How a potential on C4 polarizes the rest of the pentadienyl anion

The pentadienyl anion, C₅H₇⁻, is the planar all-trans zigzag CH₂–CH–CH–CH–CH₂, numbered 1 to 5 in that order. Its chain bonds lie in the yz plane at ±30° to +y, with the even atoms towards +z, and all its angles are 120°. Its bonds, and their symmetric copies, are C1–C2 = 1.39, C2–C3 = 1.43 and C–H = 1.09 Å. Ĥ is the Coulomb Hamiltonian of 6 π electrons (32 more are frozen) in 5 orbitals: π₁² π₂² π₃² of Hartree–Fock (RHF) in cc-pVDZ, and the 2 virtual π combinations closest to the STO-3G space. Its rounded integrals define a finite-basis problem, not the continuum one. Energies are in Eh, with totals counted from E(RHF) = −193.325 Eh. The Fock levels are π₁ −0.247 (31% on C3), π₂ −0.162 (29% each on C1 and C5), π₃ −0.009 (39% on C3), π₄ 0.455 (29% each on C2 and C4) and π₅ 0.594 (30% on C3). Percentages are uncertified weights of orbitals on atoms and, below, of vectors in excitations i → a of the RHF determinant (only the largest are listed).

ψ is the lowest of 28 ¹A₁ states (in C₂v), with energy E₀. Let O_b be the number of π electrons on atom b, in Löwdin-orthogonalized projections of the valence STO-3G functions. Adding −εO_a to Ĥ, where a is C4, changes ⟨O_b⟩ by εR_b to first order. Bound R_b, first when b is C1. Bounds are rounded outwards. Widths are taken from the printed bounds; other table entries, intermediate steps and diagnostics use unrounded values.

As an exception, the self-response's ratio to the uncoupled one comes from the printed numbers. Its range is rounded outwards.

R_b = 2⟨f|K⁻¹|g⟩, where K = Ĥ − E₀, and f and g are the parts of O_aψ and O_bψ orthogonal to ψ. An untimed diagonalization, then verified, supplies ψ and the gap in K ⪰ Δ for each symmetry in which f has a part:
symmetry | states | lowest state | Δ | f consists of | ‖f‖ | ‖g‖ | ⟨f, g⟩
¹A₁ | 27 | 49% π₃ → π₅ | 0.331 | 50% π₁ → π₅ and 45% π₂ → π₄ | 0.4433 | 0.3795 | −0.1246
¹B₂ | 22 | 86% π₃ → π₄ | 0.259 | 52% π₁ → π₄ and 43% π₂ → π₅ | 0.4466 | 0.4266 | 0.1115

For any x and y, with residuals r = f − Kx and s = g − Ky, J = ⟨f, y⟩ + ⟨x, s⟩ is off by ⟨r|K⁻¹|s⟩. As ‖2K⁻¹ − 1/Δ‖ ≤ 1/Δ, R_b lies in 2J + (⟨r, s⟩ ± ‖r‖‖s‖)/Δ, summed over symmetries (Barnsley–Robinson). With x = y = 0 this is (−0.1246 ± 0.4433×0.3795)/0.331 + (0.1115 ± 0.4466×0.4266)/0.259 ≈ [−1.19, 1.30]. Taking x = f/ω, with f's mean excitation energy ω = 0.508 and 0.501, and y likewise, gives −0.1003 + (−0.004598 ± 0.09560×0.07364)/0.331 + (0.001934 ± 0.07146×0.1553)/0.259 ≈ [−0.18, −0.04]. Later rows make J stationary in larger spaces: the span of O_cψ over all atoms c, or excitations of the determinant. Widths are relative to the uncertified R_b = −0.118.
x and y | dimension | ms | 2J | centre shift | ± | R_b | relative width | R_a
x = y = 0 | 0 | 1 | 0 | 0.054 | 1.244 | [−1.19, 1.30] | 2110% | [0.00, 2.73]
x ∝ f, y ∝ g | 2 | 1 | −0.1 | −0.006 | 0.064 | [−0.18, −0.04] | 119% | [1.570, 1.666]
span of all O_cψ | 4 | 1 | −0.1118 | −0.0053 | 0.0401 | [−0.158, −0.076] | 69% | [1.574, 1.663]
singles | 6 | 1 | −0.069 | −0.037 | 0.425 | [−0.54, 0.32] | 729% | [1.39, 2.11]
up to doubles | 27 | 1 | −0.105 | −0.008 | 0.208 | [−0.33, 0.10] | 364% | [1.53, 1.91]
up to triples | 43 | 1 | −0.1142 | −0.0105 | 0.0203 | [−0.146, −0.104] | 36% | [1.613, 1.642]

The 4 vectors made from the correlated ψ give an interval 5.2 times narrower than the 27 excitations of the determinant.

For all atoms, beside the uncertified sum over uncoupled RHF orbitals:
b | bonds from C4 | ⟨f, g⟩ | uncoupled | x ∝ f, y ∝ g | span of all O_cψ | up to triples | first of all the trial spaces to fix the sign
C4 | 0 | 0.3960 | 1.377 | [1.570, 1.666] | [1.574, 1.663] | [1.613, 1.642] | x ∝ f, y ∝ g
C3 | 1 | −0.1440 | −0.383 | [−0.590, −0.496] | [−0.577, −0.497] | [−0.563, −0.537] | x ∝ f, y ∝ g
C5 | 1 | −0.2361 | −0.901 | [−1.03, −0.89] | [−0.990, −0.909] | [−0.974, −0.932] | x ∝ f, y ∝ g
C2 | 2 | −0.0029 | 0.005 | [−0.062, 0.034] | [−0.060, 0.029] | [−0.015, 0.015] | never
C1 | 3 | −0.0131 | −0.098 | [−0.18, −0.04] | [−0.158, −0.076] | [−0.146, −0.104] | x ∝ f, y ∝ g

By the best bounds on R_a, the self-response is 1.17 to 1.20 times the uncoupled one.